Two coupled potential curves

(a) A particle on the line with two internal states has H = −d²/dx² + [[V₁, C], [C, V₂]] (ħ²/2m = 1), with V₁ = x² + x, V₂ = x² + 2 and C = x. Enclose its lowest energy E₀.
(b) As in (a), with V₁ = x² + 4x.

Bounds are rounded outwards (lower ones down, upper ones up). Gaps and percentages come from the rounded numbers as printed.

(a) Each channel obeys −d²/dx² ≥ W′ − W² with a W of its own. So with Uᵢ = Vᵢ + Wᵢ′ − Wᵢ², H ≥ E if U₁ > E and (U₁ − E)(U₂ − E) ≥ C² everywhere.

Take W₁ = W₂ = 3x/4 + 1/2, and E = 1/3. Then
  U₁ − E = 7x²/16 + x/4 + 1/6 = (7/16)(x + 2/7)² + 11/84
  U₂ − E = 7x²/16 − 3x/4 + 13/6
  (U₁ − E)(U₂ − E) − C² = 49x⁴/256 − 7x³/32 − x²/6 + 5x/12 + 13/36 = (x + 2/3)²[(49/256)(x − 26/21)² + 2273/41760] + (169/5220)(x + 197/78)²
so E₀ ≥ 1/3 > 0.333.

Take W₁ = 5x/6 + 1/2 and W₂ = x/2 + 1/3, and E = 3/8. Then
  U₁ − E = 11x²/36 + x/6 + 5/24 = (11/36)(x + 3/11)² + 49/264
  U₂ − E = 3x²/4 − x/3 + 145/72
  (U₁ − E)(U₂ − E) − C² = 11x⁴/48 + 5x³/216 − 23x²/81 + 115x/432 + 725/1728 = (x + 1)²[(11/48)(x − 94/99)² + 36907/245916] + (17/29808)(x − 21/2)²
so E₀ ≥ 3/8 = 0.375.

Upper bound. Put exp(−a(x − bᵢ)²/2) in channel i, with overlap exp(−a(b₁ − b₂)²/4). For a = 1, b₁ = −2/3 and b₂ = −1, the channels' energies are 1/2 + 1/2 − 2/9 = 7/9 and 1/2 + 1/2 + 3 = 4, and their coupling is −5e^(−1/36)/6. So E₀ ≤ 43/18 − √((29/18)² + 25e^(−1/18)/36) < 0.586.

So 0.375 ≤ E₀ ≤ 0.586, a gap of 22% of the height above the lower adiabatic curve's minimum (0.944). Numerically (uncertified) E₀ ≈ 0.5634. On the same scale the lower bounds 0.333 and 0.375 miss it by 24% and 20%, and the upper by 2.4%.

(b) Take W₁ = W₂ = 2x/3 + 4/3, and E = −19/5. Then
  U₁ − E = 5x²/9 + 20x/9 + 121/45 = (5/9)(x + 2)² + 7/15
  U₂ − E = 5x²/9 − 16x/9 + 211/45
  (U₁ − E)(U₂ − E) − C² = 25x⁴/81 + 20x³/81 − 23x²/27 + 2284x/405 + 25531/2025 = (x + 11/5)²[(25/81)(x − 9/5)² + 6826/4455] + (49/4455)(x − 198/35)²
so E₀ ≥ −19/5 = −3.8.

For a = 1, b₁ = −2 and b₂ = −2, the channels' energies are 1/2 + 1/2 − 4 = −3 and 1/2 + 1/2 + 6 = 7, and their coupling is −2. So E₀ ≤ 2 − √(5² + 4) = 2 − √29 < −3.385.

So −3.800 ≤ E₀ ≤ −3.385, a gap of 42% of the height above the lower adiabatic curve's minimum (0.999). Numerically (uncertified) E₀ ≈ −3.3997. On the same scale the lower bound misses it by 40%, and the upper by 1.5%.